Building Bazley's bound for ¹A₁, ³B₂ and ³A₁ in He₄⁶⁺ (T shape, R = 1.25 bohr)

Two electrons move in the continuum around fixed nuclei: He(2), He(3) and He(4) are each a distance R from He(1), with He(2) and He(3) opposite and He(4) at right angles to them, where R = 1.25. In atomic units Ĥ = h₁ + h₂ + 1/r₁₂, with h = −∇²/2 − 2/r_He(1) − 2/r_He(2) − 2/r_He(3) − 2/r_He(4). Energies omit the nuclear repulsion, 3·4/1.25 + 2·4/1.768 + 4/2.5 ≈ 15.725. The point group is C2v, with He(1) at (0, 0, −0.31), He(2) at (0, 1.25, −0.31), He(3) at (0, −1.25, −0.31) and He(4) at (0, 0, 0.94). In each of the sectors ¹A₁ (totally symmetric), ³B₂ (transforming like y) and ³A₁, the levels are E₀ ≤ E₁ ≤ …, with each multiplet counted once. Which configurations carry the lower bound on E₀?

Bounds are rounded outwards (lower ones down, upper ones up). Gaps and percentages come from the printed numbers.

The states of h below −2.52 are counted by the eigenvalues above 1 of its Birman–Schwinger kernel. Expanding that in 1540 Sturmians, with a bound on the rest, shows that eigenvalue number 13 is at most 0.969, so there are only 12: 6×a₁ + 3×b₂ + 2×b₁ + a₂. Gaussian orbitals |i⟩ approximate those, and 2×b₂ + 2×b₁ + 3×a₁ + a₂ more, marked °, allow for correlation. Bounds on their residuals prove h ≥ Σ eᵢ|i⟩⟨i| − 2.52(1 − P), where P projects on all 20. These are the main ones used below, with their radius about the centre of charge, their mean inverse distance from each kind of centre (which shows where they sit) and their e:

orbital | √⟨r²⟩ | ⟨1/r_He(1)⟩ | ⟨1/r_He(2)⟩ | ⟨1/r_He(4)⟩ | e
1a₁ | 0.854 | 1.84 | 0.84 | 1.04 | −7.005
1b₂ | 1.33 | 0.89 | 1.28 | 0.63 | −5.534
2a₁ | 1.17 | 0.99 | 0.70 | 1.89 | −5.378
3a₁ | 1.41 | 1.26 | 1.19 | 0.63 | −4.646
4a₁ | 1.7 | 0.84 | 0.62 | 0.69 | −3.313
2b₂ | 1.7 | 0.66 | 0.67 | 0.80 | −3.256
3b₂ | 2.2 | 0.66 | 0.63 | 0.50 | −2.684
6a₁ | 2.3 | 0.63 | 0.45 | 0.71 | −2.623
4b₂° | 1.8 | 0.94 | 1.16 | 0.56 | −2.178
7a₁° | 1.8 | 1.02 | 0.61 | 1.18 | −1.815
8a₁° | 1.8 | 1.04 | 0.77 | 0.97 | −1.690
5b₂° | 2.0 | 0.70 | 0.68 | 0.75 | −1.560
9a₁° | 1.8 | 1.61 | 0.62 | 0.94 | −1.233

Without repulsion a configuration has its bare energy, the sum of its e. A state with an electron outside P is only known to lie above −7.005 − 2.52 = −9.525, a ceiling on every bound from these orbitals. Bazley's projection restores part of the repulsion: by Cauchy–Schwarz, 1/r₁₂ is at least the operator that is (Q r₁₂ Q)⁻¹ on a set Q of configurations and 0 elsewhere, so that replacement lowers every level. A bound is set either by an eigenvalue of the matrix inside Q or by something left outside. Q starts from the lowest configuration. Each later step adds the lowest one outside if that holds the bound down, and otherwise the one that gains most at that step. The first few give a certificate: with their bare energies D on a diagonal and a rounded matrix M ≥ Q r₁₂ Q, completing squares in D + M⁻¹ − x leaves as many negative ones as there are eigenvalues below x. That is done with the exact M⁻¹ and shown rounded, without terms under 0.0005, and rounding M and x can leave it a little below the table's row for the same configurations. The conclusions use each table's last row, and not these short certificates.

¹A₁ has 9·10/2 (a₁⊗a₁) + 5·6/2 (b₂⊗b₂) + 4·5/2 (b₁⊗b₁) + 2·3/2 (a₂⊗a₂) = 73 configurations. From above, 256 correlated Gaussians give −12.9055, which leaves 1.1045 to recover from bare (1a₁)².

added to Q | its bare energy | bound set by | E₀ ≥ | recovered
(1a₁)² | −7.005 − 7.005 = −14.010 | Q's matrix | −13.096 | 82.8%
1a₁ 3a₁ | −7.005 − 4.646 = −11.651 | Q's matrix | −13.061 | 85.9%
(2a₁)² | −5.378 − 5.378 = −10.756 | Q's matrix | −13.046 | 87.3%
1a₁ 4a₁ | −7.005 − 3.313 = −10.318 | Q's matrix | −13.036 | 88.2%
(1b₂)² | −5.534 − 5.534 = −11.068 | Q's matrix | −13.025 | 89.2%
(3a₁)² | −4.646 − 4.646 = −9.292 | Q's matrix | −13.018 | 89.8%
1a₁ 8a₁° | −7.005 − 1.690 = −8.695 | Q's matrix | −13.010 | 90.5%
all 73 |  | Q's matrix | −12.964 | 94.7%

For the first three, with x = −13.047:

rows of M | rows of M⁻¹, to four decimals | diagonal of D + M⁻¹ − x
1.095  −0.296  −0.180 | 0.9869  0.1966  0.1251 | 0.0239
−0.296  1.446  0.063 | 0.1966  0.7322  −0.0081 | 2.1282
−0.180  0.063  1.321 | 0.1251  −0.0081  0.7744 | 3.0654

The quadratic form is about 3.065(v₃ + 0.041v₁ − 0.003v₂)² + 2.128(v₂ + 0.093v₁)² + 0.0006v₁². Outside Q nothing is below 1a₁ 2a₁ at −12.383, so E₀ ≥ −13.047, against the table's −13.046.

³B₂ has 9·5 (a₁⊗b₂) + 4·2 (b₁⊗a₂) = 53 configurations. From above, 256 correlated Gaussians give −11.8680, which leaves 0.6710 to recover from bare 1a₁ 1b₂.

added to Q | its bare energy | bound set by | E₀ ≥ | recovered
1a₁ 1b₂ | −7.005 − 5.534 = −12.539 | Q's matrix | −11.937 | 89.7%
1b₂ 3a₁ | −5.534 − 4.646 = −10.180 | Q's matrix | −11.911 | 93.6%
1a₁ 3b₂ | −7.005 − 2.684 = −9.689 | Q's matrix | −11.904 | 94.6%
3a₁ 3b₂ | −4.646 − 2.684 = −7.330 | Q's matrix | −11.899 | 95.4%
3a₁ 4b₂° | −4.646 − 2.178 = −6.824 | Q's matrix | −11.896 | 95.8%
2a₁ 2b₂ | −5.378 − 3.256 = −8.634 | Q's matrix | −11.894 | 96.1%
2a₁ 5b₂° | −5.378 − 1.560 = −6.938 | Q's matrix | −11.893 | 96.3%
all 53 |  | Q's matrix | −11.886 | 97.3%

For the first three, with x = −11.905:

rows of M | rows of M⁻¹, to four decimals | diagonal of D + M⁻¹ − x
1.660  −0.434  −0.242 | 0.6439  0.1236  0.0631 | 0.0099
−0.434  2.196  0.129 | 0.1236  0.4806  −0.0145 | 2.2056
−0.242  0.129  2.218 | 0.0631  −0.0145  0.4586 | 2.6746

The quadratic form is about 2.675(v₃ + 0.024v₁ − 0.005v₂)² + 2.206(v₂ + 0.056v₁)² + 0.0015v₁². Outside Q nothing is below 1b₂ 2a₁ at −10.912, so E₀ ≥ −11.905, against the table's −11.904.

³A₁ has 9·8/2 (a₁⊗a₁) + 5·4/2 (b₂⊗b₂) + 4·3/2 (b₁⊗b₁) + 2·1/2 (a₂⊗a₂) = 53 configurations. From above, 256 correlated Gaussians give −11.6614, which leaves 0.7216 to recover from bare 1a₁ 2a₁.

added to Q | its bare energy | bound set by | E₀ ≥ | recovered
1a₁ 2a₁ | −7.005 − 5.378 = −12.383 | Q's matrix | −11.733 | 90.1%
2a₁ 4a₁ | −5.378 − 3.313 = −8.691 | Q's matrix | −11.719 | 92.0%
1a₁ 6a₁ | −7.005 − 2.623 = −9.628 | Q's matrix | −11.713 | 92.8%
2a₁ 3a₁ | −5.378 − 4.646 = −10.024 | Q's matrix | −11.708 | 93.5%
2a₁ 7a₁° | −5.378 − 1.815 = −7.193 | Q's matrix | −11.702 | 94.4%
1b₂ 2b₂ | −5.534 − 3.256 = −8.790 | Q's matrix | −11.699 | 94.8%
1a₁ 9a₁° | −7.005 − 1.233 = −8.238 | Q's matrix | −11.696 | 95.2%
all 53 |  | Q's matrix | −11.682 | 97.1%

For the first three, with x = −11.714:

rows of M | rows of M⁻¹, to four decimals | diagonal of D + M⁻¹ − x
1.538  −0.281  −0.205 | 0.6729  0.0834  0.0557 | 0.0039
−0.281  2.177  0.134 | 0.0834  0.4714  −0.0202 | 3.4944
−0.205  0.134  2.277 | 0.0557  −0.0202  0.4454 | 2.5314

The quadratic form is about 3.494(v₂ + 0.024v₁ − 0.006v₃)² + 2.531(v₃ + 0.022v₁)² + 0.0006v₁². Outside Q nothing is below 1a₁ 3a₁ at −11.651, so E₀ ≥ −11.714, against the table's −11.713.

Taking out of the full Q every configuration with an orbital of one symmetry lowers the bounds by:

orbitals | ¹A₁ | ³B₂ | ³A₁
a₁ | 1.046 (to bare (1a₁)²) | 0.653 (to bare 1a₁ 1b₂) | 0.701 (to bare 1a₁ 2a₁)
b₂ | 0.023 | 0.653 (to bare 1a₁ 1b₂) | 0.005
b₁ | 0.012 | 0.002 | 0.002
a₂ | 0.001 | 0.002 | under 0.001

The full bounds took 18 s. In the vector that attains each (uncertified), the slack comes from the projected repulsion and from replacing h by e. Those two parts reach from the unrounded bound up to that vector's own true energy, and so need not add up to the gap to the Gaussians' upper bound. That gap is also given relative to the ionization energy (the ion's ground energy, from a separate trial function, less this level's upper bound: −7.003 + 12.905 = 5.902 for ¹A₁, −7.003 + 11.868 = 4.865 for ³B₂, −7.003 + 11.661 = 4.658 for ³A₁).

sector | leading weights | true − projected repulsion | ⟨h₁ + h₂⟩ − bare | gap
¹A₁ | (1a₁)² 0.978, 1a₁ 3a₁ 0.011, (1b₂)² 0.0024 | 1.0514 − 0.9863 = 0.0651 | 0.0045 | 0.0585 (0.99%)
³B₂ | 1a₁ 1b₂ 0.994, 1b₂ 3a₁ 0.0042, 1a₁ 3b₂ 0.00079 | 0.6542 − 0.6383 = 0.0159 | 0.0039 | 0.0180 (0.37%)
³A₁ | 1a₁ 2a₁ 0.994, 1a₁ 3a₁ 0.0016, 2a₁ 3a₁ 0.0010 | 0.7058 − 0.6881 = 0.0177 | 0.0046 | 0.0206 (0.44%)